Two-electron density-matrix bounds for thymine (C₅H₆N₂O₂), (10e, 10o)

The model geometry is Cs, with these bond lengths in Å: C1–C2 1.49; C2–C3 1.34; C2–C5 1.46; C3–N1 1.37; C4–N1 1.38; C4–O1 1.21; C4–N2 1.37; C5–N2 1.39; C5–O2 1.21; C1–H1 1.09; C1–H2, C1–H3 1.09; C3–H4 1.08; N1–H5 1.01; N2–H6 1.01. Angles: C3–C2–C1 124°, C5–C2–C1 117°, N1–C3–C2 122°, N2–C5–C2 114°, O2–C5–C2 126°, O1–C4–N1 123°, H1–C1–C2 111°, H2–C1–C2 110°, H4–C3–C2 122°, H5–N1–C3 121°, H6–N2–C5 116°. Dihedrals: H2–C1–C2–C3 121°, N1–C3–C2–C1 180°, N2–C5–C2–C1 180°, O2–C5–C2–C1 0°, C4–N1–C3–C2 0°, O1–C4–N1–C3 180°, C3–C2–C1–H1 0°, C5–C2–C1–H1 180°, H4–C3–C2–C1 0°, H5–N1–C3–C2 180°, H6–N2–C5–C2 180°. H is the Coulomb Hamiltonian of 10 electrons in the 10 natural orbitals of a ¹A′ CASSCF/6-31G solution, with 28 inner orbitals (25 a′, 3 a″) kept full. This finite model is defined by its integrals in double precision, and its lower bounds say nothing about the continuum.

Orbitals (Cs labels; main atomic weights):
1 (a′): σ(C4–N1); N1 2p 46%, C4 2p 28%
2 (a′): σ(C2–C3); C2 2p 36%, C3 2p 36%
3 (a″): π(C4–O1); O1 2p 52%, C4 2p 22%
4 (a″): π(C–C, C–O); O2 2p 27%, O1 2p 21%, C2 2p 18%
5 (a″): mixed; O2 2p 36%, C2 2p 28%, C3 2p 27%
6 (a″): π*(C–C, C–N, C–O); C3 2p 35%, C5 2p 21%, O2 2p 17%
7 (a″): π*(C–C, C–O); C4 2p 25%, C5 2p 20%, C2 2p 18%
8 (a″): π*(C–C, C–N, C–O); C4 2p 28%, C5 2p 14%, O1 2p 11%
9 (a′): σ*(C2–C3); C2 2p 26%, C3 2s 24%, C3 2p 23%
10 (a′): σ*(C4–N1); C4 2p 29%, N1 2p 26%, C4 2s 22%

The determinant Φ with occupations |2222200000⟩ lies at −451.2955 hartree. E is H's lowest singlet eigenvalue, in millihartree (mEh) from there, and −E will be called the correlation energy. How closely does each positivity condition bound E, and what does it forbid?

Energy bounds are rounded outwards (lower ones down, upper ones up). The gaps and percentages that follow come from the printed numbers, and are rounded down where marked ≥.

⟨H⟩ is linear in the one- and two-electron density matrices (the moments), so its minimum under conditions that every state obeys is a lower bound, here certified in interval arithmetic. The minimizing moments are called the optimum. With annihilators a, occupations n = a†a and their total N, ⟨B†B⟩ ≥ 0 for any linear combination B of monomials aa (D), a†a† (Q) or a†a (G). For aaa (T1) or a†aa (T2), the three-electron terms cancel in ⟨B†B + BB†⟩ ≥ 0. The moments are spin-invariant, and obey the sum rules ⟨X(N − 10)⟩ = ⟨XS_z⟩ = 0 for X = 1 or a†a. So the 10 electrons form 15 singlet and 30 triplet pairs, as do the 10 holes. The 1,358 distinct moments fill blocks of these sizes.
operators | A′ | A″
D, Q, spin 0 | 31 | 24
D, Q, spin 1 | 21 | 24
G, spin 0 | 52 | 48
G, spin 1 | 52 | 48
T1, spin 1/2 | 164 | 166
T1, spin 3/2 | 64 | 56
T2, spin 1/2 | 496 | 504
T2, spin 3/2 | 228 | 222

H couples Φ by V = 93 mEh to a function with occupations |2222020000⟩ that lies Δ = 700 above it, so those two alone reach about Δ/2 − √(V² + Δ²/4) = −12. Full CI (9,772 ¹A′ functions) gives a state Ψ with the leading weights |2222200000⟩ 0.896, |2222020000⟩ 0.016, |2221111000⟩ 0.013, |2211201100⟩ 0.0083, |2221110100⟩ 0.0068, |0222200002⟩ 0.0055 and occupations 1.986, 1.983, 1.953, 1.942, 1.920, 0.083, 0.061, 0.042, 0.017, 0.014. Ψ proves E ≤ −129.6278 and is numerically exact, so a lower bound's gap to that is its own slack. Among cheaper upper bounds, CISD (183 functions) gives −120.2, CISDT (1,035 functions) gives −120.6 and CISDTQ (3,333 functions) gives −129.33.

In the ladder, Pauli caps each spin orbital at one electron. An eigenvalue is the least value of a condition's mean square over B with coefficients of norm 1, and the last column has those below −10⁻⁵ of the next two conditions, at each optimum.
conditions | E ≥ | gap | gap over −E | seconds | eigenvalues
D | −6885 | 6755.3722 | 5211% | 0.8 | Q −4.0, G −20
D+Pauli | −4871 | 4741.3722 | 3658% | 0.8 | Q −1.0, G −8.0
DQ | −1677 | 1547.3722 | 1194% | 0.8 | G −4.0, T1 −0.50
DG | −138.37 | 8.7422 | 6.7% | 1.2 | Q −0.036, T1 −0.036
DQG | −135.69 | 6.0622 | 4.7% | 1.3 | T1 −0.0069, T2 −0.013
DQG+T1 | −131.233 | 1.6052 | 1.2% | 3.3 | T2 −0.0034
DQG+T2 | −129.7631 | 0.1353 | 0.10% | 34 | T1 −0.00001
DQG+T1+T2 | −129.7618 | 0.1340 | 0.10% | 36 | –

D alone lets orbital 2 [σ(C2–C3)] hold 4.82 electrons, and Pauli closes 30% of the D gap.

The D+Pauli optimum violates Q, for example on orbital 1 [σ(C4–N1)]. For B = a†₁↑a†₁↓, B†B = (1−n₁↑)(1−n₁↓) = 1 − n₁↑ − n₁↓ + n₁↑n₁↓ has the mean 0.006 in Ψ, but −1.000 in that optimum. In all, Q closes 67% of the D+Pauli gap. Imposing this inequality alone gives E ≥ −4525, or 11% of the gain from Q.

The DQ optimum violates G, for example on orbitals 3 [π(C4–O1)] and 9 [σ*(C2–C3)]. For B = a†₃↑a₉↓, B†B = (1−n₃↑)n₉↓ = n₉↓ − n₃↑n₉↓ has the mean 0.001 in Ψ, but −1.258 in that optimum. In all, G closes 99.6% of the DQ gap. Imposing this inequality alone gains next to nothing. All of G on these 2 orbitals gains next to nothing.

The DG optimum violates Q, for example on orbitals 4 [π(C–C, C–O)], 5 [mixed] and 6 [π*(C–C, C–N, C–O)]. Take B₁ = a†₆↑a†₆↓, B₂ = a†₅↑a†₅↓ and B₃ = a†₄↑a†₄↓.
rounded mean of | Ψ | DG
B₁†B₁ = (1−n₆↑)(1−n₆↓) = 1 − n₆↑ − n₆↓ + n₆↑n₆↓ | 0.9423 | 0.9429
B₂†B₂ = (1−n₅↑)(1−n₅↓) = 1 − n₅↑ − n₅↓ + n₅↑n₅↓ | 0.0233 | 0.0251
B₃†B₃ = (1−n₄↑)(1−n₄↓) = 1 − n₄↑ − n₄↓ + n₄↑n₄↓ | 0.0109 | 0.0088
B₁†B₂ = a₆↓a₆↑a†₅↑a†₅↓ = a†₅↑a†₅↓a₆↓a₆↑ | −0.1273 | −0.1461
B₁†B₃ = a₆↓a₆↑a†₄↑a†₄↓ = a†₄↑a†₄↓a₆↓a₆↑ | −0.0646 | −0.0492
B₂†B₃ = a₅↓a₅↑a†₄↑a†₄↓ = a†₄↑a†₄↓a₅↓a₅↑ | 0.0124 | −0.0030
For B = B₁ + 4B₂ + 3B₃, the last column gives ⟨B†B⟩ = 0.9429 + 16×0.0251 + 9×0.0088 − 8×0.1461 − 6×0.0492 − 24×0.0030 = −0.1123, against 0.3048 in Ψ. In all, Q closes 31% of the DG gap. Imposing this 3×3 block alone gains next to nothing. All of Q on these 3 orbitals gains next to nothing.

The DQG optimum violates T1, for example on orbitals 1 [σ(C4–N1)], 6 [π*(C–C, C–N, C–O)] and 10 [σ*(C4–N1)]. For B = a₁₀↑a₆↑a₁↓ (braces are anticommutators), {B†, B} = n₁↓n₆↑n₁₀↑ + (1−n₁↓)(1−n₆↑)(1−n₁₀↑) = 1 − n₁↓ − n₆↑ − n₁₀↑ + n₁↓n₆↑ + n₁↓n₁₀↑ + n₆↑n₁₀↑ has the mean 0.0006 in Ψ, but −0.0007 in that optimum. In all, T1 closes 74% of the DQG gap. Imposing this inequality alone gains next to nothing. All of T1 on these 3 orbitals gains next to nothing.

The DQG optimum violates T2, for example on orbitals 1 [σ(C4–N1)], 3 [π(C4–O1)] and 10 [σ*(C4–N1)]. For B = a†₃↓a₁₀↓a₁↑, {B†, B} = n₁↑(1−n₃↓)n₁₀↓ + (1−n₁↑)n₃↓(1−n₁₀↓) = n₃↓ − n₁↑n₃↓ + n₁↑n₁₀↓ − n₃↓n₁₀↓ has the mean 0.0006 in Ψ, but −0.0011 in that optimum. In all, T2 closes 98% of the DQG gap. Imposing this inequality alone gains next to nothing. All of T2 on these 3 orbitals gives E ≥ −135.67, or 0.3% of the gain from T2.

T2 closes 92% of the DQG+T1 gap. Its eigenvalue −0.0034 at that optimum belongs to B = 0.21 a†₇↑a₆↑a₅↑ + 0.20 a†₄↓a₅↓a₅↑ + 0.19 a†₆↑a₇↑a₅↑ + 0.19 a†₆↓a₇↓a₅↑ + 0.18 a†₇↓a₆↓a₅↑ + …

The optima's moments, here and above, are uncertified. In this selection, n with no arrow counts both spins, and S is an orbital's spin.
rounded mean of | Ψ | DQG+T1+T2 | DQG+T1 | DQG | DQ
n₁ | 1.986 | 1.986 | 1.985 | 1.984 | 1.000
n₂ | 1.983 | 1.983 | 1.982 | 1.981 | 1.000
n₃ | 1.953 | 1.953 | 1.953 | 1.952 | 1.000
n₄ | 1.942 | 1.941 | 1.940 | 1.938 | 1.000
n₅ | 1.920 | 1.920 | 1.919 | 1.911 | 1.000
n₆ | 0.083 | 0.083 | 0.085 | 0.092 | 1.000
n₇ | 0.061 | 0.061 | 0.062 | 0.065 | 1.000
n₈ | 0.042 | 0.042 | 0.041 | 0.043 | 1.000
n₉ | 0.017 | 0.018 | 0.018 | 0.019 | 1.000
n₁₀ | 0.014 | 0.014 | 0.014 | 0.015 | 1.000
a†₆↑a†₆↓a₅↓a₅↑ | −0.127 | −0.128 | −0.128 | −0.143 | 0.229
a†₁₀↑a†₁₀↓a₁↓a₁↑ | −0.078 | −0.078 | −0.078 | −0.081 | 0.000
a†₇↑a†₇↓a₃↓a₃↑ | −0.068 | −0.068 | −0.066 | −0.069 | 0.040
S₄·S₅ | −0.016 | −0.016 | −0.015 | −0.012 | 0.069
S₆·S₇ | −0.013 | −0.013 | −0.012 | −0.008 | 0.198

So −129.7618 ≤ E ≤ −129.6278. CISD provably holds at least 120.2/135.69 ≥ 88.5% of the correlation energy by DQG, and 120.2/129.7618 ≥ 92.6% by DQG+T1+T2.